Seven quantum particles joined as a network of 9 bonds: bounds from springs

Seven distinguishable particles of mass 1, except that number 3 has mass 4, move in the one-dimensional continuum at zero total momentum. They are bonded along 13, 23, 25, 34, 36, 37, 45, 46, 56, and H = Σpᵢ²/2mᵢ + Σ_bonds v(r), with ħ = 1. Bound the ground-state energy E for v = ln r and v = r⁴.

Bounds are rounded outwards (lower ones down, upper ones up), and the constants in their formulas in the safe direction; error margins can move even an exact value by one in its last digit. Percentages come from the printed numbers.

If the kinetic energy is at least Σap², with each p conjugate to its bond, then E is at least the sum of the lowest levels e(a) of ap² + v. The naive split divides each particle's 1/2m equally among its bonds. Any springs kr²/2 on the bonds give a split that wastes nothing: if their ground state has ⟨r²⟩ = (1/2)D on a bond, then a = kD²/2 and p = Σₗ⟨rₗ·r⟩pₗ/⟨r²⟩ (optimized Hall–Post). In the tables D, a and e are rounded down in turn, and sums count each bond of a row. For k = 1 the normal modes' z = ω² solve (z − 1)(z − 2)²(z − 4)(4z² − 21z + 15) = 0, and are 0.853, 1, 2, 2, 4, 4.40, so Σω = ΣD ≈ 8.85.
bonds | naive a | D | a
13, 37 | 1/2 + 1/40 = 21/40 | 1.09912 | 0.60403
23 | 1/4 + 1/40 = 11/40 | 0.89168 | 0.39754
25 | 1/4 + 1/6 = 5/12 | 1.12991 | 0.63834
34, 36 | 1/40 + 1/6 = 23/120 | 0.78813 | 0.31057
45, 56 | 1/6 + 1/6 = 1/3 | 1.02636 | 0.52670
46 | 1/6 + 1/6 = 1/3 | 0.99999 | 0.49999

For v = ln r, scaling gives e(a) ≥ −0.529838 + (ln a)/2. The best springs obey k ∝ 1/D, solved by iteration (0.06 s) and rounded.
bond | naive e | e at k = 1 | tuned k | D | a | e
13 (×2) | −0.8521 | −0.7820 | 0.58 | 1.4388 | 0.6003 | −0.7851
23 | −1.1754 | −0.9911 | 0.82 | 1.0167 | 0.4238 | −0.9591
25 | −0.9676 | −0.7543 | 0.61 | 1.3781 | 0.5792 | −0.8029
34 (×2) | −1.3559 | −1.1146 | 1 | 0.8358 | 0.3492 | −1.0559
45 (×2) | −1.0792 | −0.8505 | 0.69 | 1.2080 | 0.5034 | −0.8731
46 | −1.0792 | −0.8765 | 0.75 | 1.1197 | 0.4701 | −0.9073
Summing over bonds gives E ≥ −9.7966 (naive), −8.1161 (k = 1) and −8.0975 (tuned k). Parabolas α + 5.73 kr²/2 that touch v lie above it, so envelope theory gives Σα + (1/2)Σω ≤ −10.9497 + 3.7611 × √5.73, and E ≤ −1.9465. A Gaussian with variances sD has ⟨H⟩ ≤ 0.94026/s + 4.5 ln s − 5.1178, so E ≤ −7.6633 at s = 0.209. Write it as exp(−ρ²/4s). Any function of this hyperradius ρ sees at most −0.62684∇² + 9 ln ρ − 12.389 in 6 dimensions, the operator that reproduces those terms, so E ≤ −7.7789.
Thus −8.0975 ≤ E ≤ −7.7789. Relative to ⟨T⟩ = 4.5, the three splits fall short by 45%, 7.5% and 7.1%, and the envelope misses by 130%. Tuning the springs closes 6% of the gap left at k = 1.

For v = r⁴, scaling gives e(a) ≥ 1.06036 a^(2/3). The best springs obey k ∝ D, solved by iteration (0.06 s) and rounded.
bond | naive e | e at k = 1 | tuned k | D | a | e
13 (×2) | 0.6900 | 0.75769 | 0.97 | 1.11744 | 0.60560 | 0.75900
23 | 0.4484 | 0.57328 | 0.83 | 0.95828 | 0.38109 | 0.55736
25 | 0.5915 | 0.78611 | 1 | 1.15972 | 0.67247 | 0.81389
34 (×2) | 0.3524 | 0.48628 | 0.75 | 0.87456 | 0.28682 | 0.46116
45 (×2) | 0.5097 | 0.69155 | 0.93 | 1.07505 | 0.53741 | 0.70090
46 | 0.5097 | 0.66797 | 0.92 | 1.06600 | 0.52272 | 0.68807
Summing over bonds gives E ≥ 4.6538 (naive), 5.89840 (k = 1) and 5.90144 (tuned k). Parabolas α + 1.75 kr²/2 that touch v lie below it, so envelope theory gives Σα + (1/2)Σω ≥ −1.3919 + 4.2075 × √1.75, and E ≥ 4.1740. A Gaussian with variances sD has ⟨H⟩ ≤ 1.0519/s + 29.215 s², so E ≤ 6.0204 at s = 0.262. Functions of its hyperradius see at most −0.70127∇² + 0.60865 ρ⁴ in 6 dimensions, so E ≤ 5.9723.
Thus 5.90144 ≤ E ≤ 5.9723. Relative to the best upper bound, the three splits fall short by 22%, 1.2% and 1.2%, and the envelope misses by 30%. Tuning the springs closes 4% of the gap left at k = 1.